Ground state of a quantum tree with five Dirichlet ends

The wires are BD, CE, DF, EH, GI, GJ, HK, AO, BO, CO, HO of length 1; AB, AC, EG, DO of length 2. On each, the Hamiltonian is −d²/dx². At an end marked O, ψ = 0. At the vertices A to K, ψ is continuous and its outgoing slopes add up to zero. Bound the lowest level λ₁.

Bounds are rounded outwards (lower ones down, upper ones up), and the tabulated energies are rounded up. Gaps come from the printed bounds.

The total length is 19, and cutting DF, EG, GI, GJ or HK would isolate a part from O, so rearrangement onto an interval with one free end gives λ₁ ≥ π²/1444 ≥ 0.00683.

The torsion function w solves −w″ = 1. Its vertex values, named after the vertices, obey Σ(own − neighbour's)/ℓ = Σℓ/2, summed over a vertex's wires, of lengths ℓ:

4A − B − C = 5
−A + 5B − 2D = 4
−A + 5C − 2E = 4
−2B + 5D − 2F = 4
−2C + 5E − G − 2H = 4
−2D + 2F = 1
−E + 5G − 2I − 2J = 4
−2E + 6H − 2K = 3
−2G + 2I = 1
−2G + 2J = 1
−2H + 2K = 1

So (A, B, C, D, E, F, G, H, I, J, K) = (1243, 1175, 1707, 1480, 2810, 1689, 5318, 1823, 5527, 5527, 2032)/418.

wire | ℓ | w, with x from the first end | maximum | ∫w | ∫w²
AB | 2 | 113/38 + 192x/209 − x²/2 | 3.396 at x = 192/209 | 6.451 | 20.86
AC | 2 | 113/38 + 325x/209 − x²/2 | 4.183 at x = 325/209 | 7.724 | 30.08
BD | 1 | 1175/418 + 257x/209 − x²/2 | 3.541 at D | 3.259 | 10.67
CE | 1 | 1707/418 + 656x/209 − x²/2 | 6.722 at E | 5.486 | 30.68
DF | 1 | 740/209 + x − x²/2 | 4.041 at F | 3.874 | 15.03
EG | 2 | 1405/209 + 4x − x²/2 | 12.72 at G | 20.112 | 208.28
EH | 1 | 1405/209 − 389x/209 − x²/2 | 6.722 at E | 5.625 | 32.11
GI | 1 | 2659/209 + x − x²/2 | 13.2225 at I | 13.056 | 170.48
GJ | 1 | 2659/209 + x − x²/2 | 13.2225 at J | 13.056 | 170.48
HK | 1 | 1823/418 + x − x²/2 | 4.861 at K | 4.695 | 22.06
AO | 1 | 113/38 − 47x/19 − x²/2 | 113/38 at A | 1.570 | 3.20
BO | 1 | 1175/418 − 483x/209 − x²/2 | 2.811 at B | 1.489 | 2.88
CO | 1 | 1707/418 − 749x/209 − x²/2 | 4.084 at C | 2.125 | 5.91
DO | 2 | 740/209 − 161x/209 − x²/2 | 3.541 at D | 4.207 | 10.98
HO | 1 | 1823/418 − 807x/209 − x²/2 | 4.361 at H | 2.264 | 6.71

For a positive function, the least value of −w″/w is a lower bound (Barta), so λ₁ ≥ 1/max w ≥ 0.07562. As a trial state, w gives λ₁ ≤ ∫w/∫w² ≈ 94.99/740.4, at most 0.1283.

Grounding one more vertex (ψ = 0 there) gives a lowest level of at most λ₂. The new torsion function peaks at 279/22 for A, 13.09 for B, 21/2 for C, 13.15 for D, 13/2 for E, 13.18 for F, 3.958 for G, 10.46 for H, 3.976 for I, 3.976 for J and 11.92 for K. With G grounded it has A = 385/153, B = 137/51, C = 364/153, D = 529/153, E = 823/306, F = 1211/306, H = 1435/612, I = 1/2, J = 1/2, K = 1741/612 and peaks at F, so Barta gives λ₂ ≥ 0.252.

The energy of w is 94.99/740.4 ≈ 0.1283, and its variance is 19/740.4 − 0.1283² ≈ 0.00920. Temple's bound is 0.1283 − 0.00920/(0.252 − 0.1283), so λ₁ ≥ 0.0539, no better than Barta's 0.07562. Each further step solves −v″ = w and replaces w by v. The table gives its energy and variance, and Temple's bound both with λ₂ ≥ 0.252 and with λ₂ ≥ 0.357, which an exact count of levels proves.

step | upper | variance | lower, with 0.252 | with 0.357 | smaller gap/upper | time so far
1 | 0.1283 | 0.00920 | 0.0539 | 0.0880 | 31% | <1 ms
2 | 0.10459 | 0.000559 | 0.1007 | 0.1023 | 2.2% | 2 ms
3 | 0.10266 | 4.35×10⁻⁵ | 0.10236 | 0.10248 | 0.18% | 5 ms
4 | 0.1024981 | 3.5×10⁻⁶ | 0.102474 | 0.102484 | 0.014% | 7 ms